Limits on short-range order in an alloy on the triangular lattice

The infinite triangular lattice consists of the integer points (x, y), with metric R² = x² + xy + y². A fraction θ of the sites hold solute atoms (n = 1), and the rest host atoms (n = 0). Each symmetry class of pairs has a mean P = ⟨nᵢnⱼ⟩ and a Warren–Cowley parameter α = (P − θ²)/(θ − θ²).

class | R² | example | pairs per site
1 | 1 | (0,0) to (1,0) | 3
3 | 4 | (0,0) to (2,0) | 3

Bound α₃ from both sides, over all arrangements with (θ, α₁) = (1/2, −0.1), (1/5, 0.8) or (1/4, 0.35).

An inequality that holds in every state of a small cluster can be averaged over all the cluster's symmetry images. That makes it a linear constraint on the moments (θ, P₁, P₃) in any configuration, periodic or not. Below, a, b, c, … are the values on a cluster's sites, in order, and brackets give the classes of their pairs. Coexisting domains of periodic structures attain any weighted mean of their moments.

For (1/2, −0.1), P = (1 + α)/4.
On the equilateral triangle a (0,0), b (1,0), c (0,1) [all pairs in class 1], the integer N = a+b+c has ⟨N⟩ = 3θ and ⟨N²⟩ = 3θ + 6P₁, so (N−1)(N−2) ≥ 0 gives L₁ = 1 − 3θ + 3P₁ ≥ 0.
P₁ = (3θ + L₁ − 1)/3 ≥ 1/6, so α₁ ≥ −1/3. Let I be solute atoms only where x − y ≡ 0 mod 3 (3-site √3×√3 cell), with moments (1/3, 0, 0). Let II be host atoms only where x − y ≡ 0 mod 3 (3-site √3×√3 cell), with moments (2/3, 1/3, 1/3). The mixture (1/2) I + (1/2) II attains it.
On (0,0), (1,0) [in class 1], L₂ = ⟨b(1−a)⟩ = θ − P₁ ≥ 0.
P₁ = θ − L₂ ≤ 1/2, so α₁ ≤ 1. Let III be the pure host, with moments (0, 0, 0). Let IV be the pure solute, with moments (1, 1, 1). The mixture (1/2) III + (1/2) IV attains it.

Now fix α₁ = −0.1, so that P₁ = 9/40.
On the equilateral triangle a (0,0), b (2,0), c (0,2) [all pairs in class 3], (a+b+c−1)(a+b+c−2) ≥ 0 gives L₃ = 1 − 3θ + 3P₃ ≥ 0.
P₃ = (3θ + L₃ − 1)/3 ≥ 1/6, so α₃ ≥ −1/3. Let V be solute atoms only at (0,0), (1,2), (0,3), (1,3), with periods (2,2), (−2,4) (12-site 2√3×2√3 cell), with moments (1/3, 5/36, 0). The mixture (2/25) I + (21/50) V + (1/2) II attains it.
On (0,0), (2,0) [in class 3], L₄ = ⟨b(1−a)⟩ = θ − P₃ ≥ 0.
P₃ = θ − L₄ ≤ 1/2, so α₃ ≤ 1. Let VI be solute atoms only at (0,0), with periods (2,0), (0,2) (4-site 2×2 cell), with moments (1/4, 0, 1/4). Let VII be solute atoms only where y ≡ 0 mod 2 (2-site cell), with moments (1/2, 1/6, 1/2). The mixture (7/30) VI + (13/20) VII + (7/60) IV attains it. These bounds on α₃ span 67% of a lone pair's range, −1 to 1.

For (1/5, 0.8), P = (1 + 4α)/25, so P₁ = 21/125.
On (0,0), (1,0), (2,0) [ab, bc in class 1; ac in 3], (a−b+c)(a−b+c−1) ≥ 0 gives L₅ = θ − 2P₁ + P₃ ≥ 0.
P₃ = 2P₁ + L₅ − θ ≥ 17/125, so α₃ ≥ 3/5. Let VIII be solute atoms only where 2x − 3y ≡ 0, 1, 3, 5, 6, 8, 17 mod 19 (19-site √19×√19 cell), with moments (7/19, 4/19, 1/19). The mixture (84/125) III + (76/375) VIII + (47/375) IV attains it.
P₃ = θ − L₄ ≤ 1/5, so α₃ ≤ 1. The mixture (88/125) III + (16/125) VI + (21/125) IV attains it. These bounds on α₃ span 32% of a lone pair's range, −1/4 to 1. They rule out α₃ = 0.

For (1/4, 0.35), P = (1 + 3α)/16, so P₁ = 41/320.
On a (1,−1), b (2,−1), c (3,−1), d (0,0), e (1,0), f (2,0), g (3,0), k (−1,1), l (0,1), m (1,1), o (2,1), p (3,1), r (−1,2), s (0,2), t (1,2), u (2,2), v (−1,3), w (0,3), β (1,3), add these lines, whose means follow the arrows:
  4(e + f + l + o + s + t) + 3m + b + d + g + r + u + w → 33θ
  −(ab + ad + bc + be + bf + cg + de + dk + dl + fg + go + gp + kr + lr + ou + pu + rs + rv + sw + tu + tw + uβ + vw + wβ) − 3(ae + cf + ef + el + em + fm + fo + kl + lm + ls + mo + ms + mt + op + ot + st + sv + tβ) → −78P₁
  4(ac + ak + am + cm + cp + km + kv + mp + mv + mβ + pβ + vβ) + 3(et + fs + lo) + 2(bl + bo + df + ds + eg + er + fu + gt + lw + ow + rt + su) → 81P₃
  bd + bg + dr + gu + rw + uw − (bm + dm + gm + mr + mu + mw) → 0, in a further class 2, with R² = 3
Over 2¹⁹ states the least sum is 0, so L₆ = 11θ − 26P₁ + 27P₃ ≥ 0.
P₃ = (26P₁ + L₆ − 11θ)/27 ≥ 31/1440, so α₃ ≥ −59/270. The mixture (153/520) III + (297/1040) V + (437/1040) VIII only reaches −14/65.
P₃ = θ − L₄ ≤ 1/4, so α₃ ≤ 1. The mixture (123/320) III + (39/80) VI + (41/320) IV attains it. These bounds on α₃ span 91% of a lone pair's range, −1/3 to 1.

The searches whose results were kept took 1 s.